A copper complex with 9 nuclei, in a field

An electron spin 1/2 has H = 200 Sᶻ + Σ A S·I (model values, MHz) with 1 × ⁶³Cu (I = 3/2, A = 8) and 8 × ³⁵Cl (I = 3/2, A = −4). Bound the lowest energy E at M = Sᶻ + Σ Iᶻ = −6, 0 and 4.

Bounds are rounded outwards (lower ones down, upper ones up), and the pieces' minima and the coefficients in Hψ/ψ are rounded down. Gains and percentages come from the printed bounds.

A star of bonds has no sign problem, so by Perron–Frobenius each group's total spin K is maximal in the lowest state, K = (3/2, 12). Give each a piece A S·K + βSᶻ − μm, with m = Sᶻ + Kᶻ. These sum to H − μM if Σβ = 200 + μ, and then E ≥ μM + the sum of their minima. Their lower Breit–Rabi levels are −A/4 − μm − ½√(A²(K+½)² + 2Aβm + β²), or AK/2 ± β/2 − μm in the stretched states m = ±(K+½). With μ = 0, β = (200, 0) gives E ≥ −106.231 − 24.000 = −130.231 at every M.

Barta's bound is E ≥ min Hψ/ψ for any ψ > 0, with the off-diagonal elements made negative. View a group as 2K qubits with n up, and take ψ = Π zⁿ. To the diagonal energy, flip-flops add −Σ|A|z(2K − n)/2 with the electron up, and −Σ|A|n/(2z) with it down.

M = −6. The basis state Sᶻ = −1/2, Kᶻ = (3/2, −7) gives E ≤ −(200 + 8×3/2 + 4×7)/2 = −120. With μ = 1.6 the minima are:
  A = 8, β = 57, at m = 1: −2 − 1.6 − ½√(16² + 912 + 57²) ≥ −36.831
  A = −4, β = 144.6, at m = −17/2: 1 + 13.6 − ½√(50² + 9832.8 + 144.6²) ≥ −76.562
So E ≥ −36.831 − 76.562 − 9.6 = −122.993. With z = (7.49, 4.06), Hψ/ψ is at least:
  electron up, Σn = 7: −166.76 + 33.96n₁ + 6.12n₂, least at (0, 7): −123.92
  electron down, Σn = 8: −118 − 4.535n₁ + 1.507n₂, least at (3, 5): −124.07
So E ≥ −124.07 by Barta. Diagonalizing 8 states certifies [−121.90997, −121.90996], with ⟨Kᶻ⟩ ≈ (1.49, −6.99).

M = 0. The basis state Sᶻ = −1/2, Kᶻ = (3/2, −1) gives E ≤ −(200 + 8×3/2 + 4×1)/2 = −108. With μ = 1.87 the minima are:
  A = 8, β = 39, at m = 1: −2 − 1.87 − ½√(16² + 624 + 39²) ≥ −28.370
  A = −4, β = 162.87, at m = −3/2: 1 + 2.805 − ½√(50² + 1954.44 + 162.87²) ≥ −84.203
So E ≥ −28.370 − 84.203 = −112.573. With z = (6, 6), Hψ/ψ is at least:
  electron up, Σn = 13: −242 + 28n₁ + 10n₂, least at (0, 13): −112
  electron down, Σn = 14: −118 − 4.667n₁ + 1.666n₂, least at (3, 11): −113.675
So E ≥ −113.675 by Barta. Diagonalizing 8 states certifies [−111.1199, −111.1198], with ⟨Kᶻ⟩ ≈ (1.48, −0.99).

M = 4. The basis state Sᶻ = −1/2, Kᶻ = (3/2, 3) gives E ≤ −(200 + 8×3/2 − 4×3)/2 = −100. With μ = 2 the minima are:
  A = 8, β = 37, at m = 1: −2 − 2 − ½√(16² + 592 + 37²) ≥ −27.543
  A = −4, β = 165, at m = 3/2: 1 − 3 − ½√(50² − 1980 + 165²) ≥ −85.285
So E ≥ −27.543 − 85.285 + 8 = −104.828. With z = (5.8, 8.5), Hψ/ψ is at least:
  electron up, Σn = 17: −359.6 + 27.2n₁ + 15n₂, least at (0, 17): −104.6
  electron down, Σn = 18: −118 − 4.69n₁ + 1.764n₂, least at (3, 15): −105.61
So E ≥ −105.61 by Barta. Diagonalizing 8 states certifies [−103.2801, −103.2800], with ⟨Kᶻ⟩ ≈ (1.48, 3.01).

Each bound's distance from the upper end of E's enclosure, relative to that end's gain below the basis state. The last two bounds optimize a log ψ that is quadratic in the n's:
M | gain | pieces | Barta | quadratic, lower | quadratic, upper
−6 | 1.90996 | 57% | 113% | −122.04 (6.8%) | −121.90972 (0.013%)
0 | 3.1198 | 47% | 82% | −111.26 (4.5%) | −111.1195 (<0.01%)
4 | 3.28 | 47% | 71% | −103.41 (4.0%) | −103.2797 (<0.01%)